Pairing of 25 active neutrons in the orbits above ¹³²Sn: quasi-spin bounds

Above a frozen core, the model keeps six levels (f7/2, p3/2, p1/2, h9/2, f5/2, i13/2) at ε = 0, 0.9, 1.4, 1.6, 2, 2.7 MeV, with room for 4, 2, 1, 5, 3, 7 time-reversed pairs. Of the 25 neutrons, one in f7/2 stays unpaired (seniority 1), and its fixed energy 0 is left out. With p_j pairs in level j, and S₊ = Σ S_j₊ creating a pair in any state,
H = 1.8 p₂ + 2.8 p₃ + 3.2 p₄ + 4 p₅ + 5.4 p₆ − G S₊S₋, G = 0.06 MeV.
Bound the lowest energy E in this sector.

Bounds are rounded outwards (lower ones down, upper ones up), and the terms that go into them to the safe side. Gaps come from the printed numbers, unless stated otherwise.

Blocking leaves Ω = 3, 2, 1, 5, 3, 7 places for 12 pairs. The levels are quasi-spins 3/2, 1, 1/2, 5/2, 3/2, 7/2, with S_j₊S_j₋ = p_j(Ω_j − p_j + 1). The Fermi sea p = (3, 2, 1, 5, 1, 0) gives E ≤ 26.4 − 0.06·(3·1 + 2·1 + 1·1 + 5·1 + 1·3) = 25.56. The total quasi-spin is ≤ 21/2, so its Casimir gives S₊S₋ ≤ 12·10 = 120 and E ≥ 26.4 − 0.06·120 = 19.2. The state φ that attains 120 fills each level to 4/7, and has energy (4/7)·72.2 − 7.2 ≤ 34.058.

Schur complement. The state φ draws 12 of 21 places without replacement, so its energy variance is (12·9/20)·[317.64/21 − (72.2/21)²] ≤ 17.8482. Orthogonal to φ the quasi-spin is ≤ 19/2, so S₊S₋ ≤ 11·9 and H ≥ 26.4 − 0.06·99 = 20.46. With φ's energy rounded down, the lower root of (34.0571 − E)(20.46 − E) = 17.8482 gives E ≥ 19.254.

Two-level pieces. Write H as a sum of five pieces, each with one step of the spectrum and a share of G, so that E is at least the sum of their minima. With q pairs above level k, a piece is tridiagonal in q, for two quasi-spins that Perron–Frobenius makes maximal.
k | piece | quasi-spins | q | lowest ≥
1 | 1.8 q − 0.0006 S₊S₋ | 3/2, 9 | 9 to 12 | 16.1441
2 | 1 q − 0.0006 S₊S₋ | 5/2, 8 | 7 to 12 | 6.9548
3 | 0.4 q − 0.0006 S₊S₋ | 3, 15/2 | 6 to 12 | 2.3600
4 | 0.8 q − 0.0252 S₊S₋ | 11/2, 5 | 1 to 10 | −0.0742
5 | 1.4 q − 0.033 S₊S₋ | 7, 7/2 | 0 to 7 | −1.4878
Piece 1 has diagonal (16.1442, 17.9436, 19.7454, 21.5496) and off-diagonal −0.0006·(√270, √352, √252). Shifted by −16.1441, its pivots are 0.000100, 0.828, 3.60, 5.4 > 0.
Piece 2 has diagonal (6.955, 7.952, 8.9514, 9.9532, 10.9574, 11.964) and off-diagonal −0.0006·(√360, 24, √630, √528, √300). Shifted by −6.9548, its pivots are 0.000200, 0.349, 2.00, 3.00, 4.00, 5.0 > 0.
Piece 3 has diagonal (2.3604, 2.7562, 3.1544, 3.555, 3.958, 4.3634, 4.7712) and off-diagonal −0.0006·(√378, √640, √756, √720, √550, √288). Shifted by −2.3600, its pivots are 0.000400, 0.0560, 0.790, 1.19, 1.60, 2.00, 2.4 > 0.
Summing all five, E ≥ 23.896.

Cauchy–Schwarz. Here the hole ordering S₊S₋ = S₋S₊ + 3 does better. With weights w = 0.042, 0.048, 0.04, 0.275, 0.235, 0.36 of sum 1, S₋S₊ ≤ Σ S_j₋S_j₊/w_j, so H ≥ Σ f_j(p_j) − 0.18 with convex f_j:
f₁ = −(0.06/0.042)(p + 1)(3 − p), increments −1.429, 1.429, 4.286
f₂ = 1.8 p − (0.06/0.048)(p + 1)(2 − p), increments 1.800, 4.300
f₃ = 2.8 p − (0.06/0.04)(p + 1)(1 − p), increments 4.300
f₄ = 3.2 p − (0.06/0.275)(p + 1)(5 − p), increments 2.545, 2.982, 3.418, 3.855, 4.291
f₅ = 4 p − (0.06/0.235)(p + 1)(3 − p), increments 3.745, 4.255, 4.766
f₆ = 5.4 p − (0.06/0.36)(p + 1)(7 − p), increments 4.567, 4.900, 5.233, 5.567, 5.900, 6.233, 6.567
The 12 smallest increments end at 4.300 (next: 4.300) and give p = (3, 2, 0, 5, 2, 0), so E ≥ 0 + 3.6 − 1.5 + 16 + 7.234 − 1.1667 − 0.18 ≥ 23.987.

Barta. No off-diagonal element of H is positive, so E is at least the least local energy Hψ/ψ of any ψ > 0. With the amplitude Π x_j^p_j on each placement of the 12 pairs, Hψ/ψ = Σ 2ε_j p_j − G[12 + (Σ p_j/x_j)(Σ (Ω_j − p_j) x_j)]. For x = 1, 0.634, 0.593, 0.593, 0.235, 0.123, the five lowest of the 473 fillings p and the highest are
(0, 2, 0, 0, 3, 7): 53.4 − 0.06·(12 + 72.8312·6.558) ≥ 24.022
(2, 0, 0, 0, 3, 7): 49.8 − 0.06·(12 + 71.6766·5.826) ≥ 24.024
(1, 1, 0, 0, 3, 7): 51.6 − 0.06·(12 + 72.2539·6.192) ≥ 24.036
(3, 2, 1, 5, 1, 0): 26.4 − 0.06·(12 + 20.528·1.331) ≥ 24.040
(3, 2, 1, 3, 3, 0): 28 − 0.06·(12 + 25.6659·2.047) ≥ 24.127
(0, 0, 1, 5, 3, 3): 47 − 0.06·(12 + 47.2743·4.76) ≥ 32.778
So E ≥ 24.022.

The projected BCS state (S₁₊ + 0.58 S₂₊ + 0.35 S₃₊ + 0.26 S₄₊ + 0.09 S₅₊ + 0.024 S₆₊)¹²|blocked⟩/12! has a squared norm of about 1.20×10⁻⁹, the t¹² coefficient of (1 + t)³ (1 + 0.3364 t)² (1 + 0.1225 t) (1 + 0.0676 t)⁵ (1 + 0.0081 t)³ (1 + 0.000576 t)⁷. It has ⟨p⟩ ≈ 2.98, 1.96, 0.942, 4.49, 1.33, 0.305 and, from unrounded values, Σ 2ε_j⟨p_j⟩ ≤ 27.48961 and ⟨S₊S₋⟩ ≥ 41.81694, so E ≤ 27.48961 − 0.06·41.81694 ≤ 24.9806. Barta's least and greatest local energies Hψ/ψ for a converged ψ > 0 (473 components, 30 ms) give 24.9548 ≤ E ≤ 24.9549, with ⟨p⟩ ≈ 2.98, 1.96, 0.943, 4.49, 1.33, 0.304. That upper bound is a gain of 0.6051 MeV on the sea, of which this projected state misses 4.2%.

The column G = 0.06 gives the gap from each lower bound above to 24.9549, as a share of that gain. The other two use their own gains, and retuned, unrounded bounds.
method | G = 0.015 | G = 0.06 | G = 0.24 | time
Casimir | 7746% | 951% | 84% | <1 ms
Schur | 11809% | 942% | 58% | <1 ms
two-level pieces | 831% | 175% | 12% | 0.2 s
Cauchy–Schwarz | 914% | 160% | 51% | 90 ms
Barta | 540% | 154% | 8.2% | 80 ms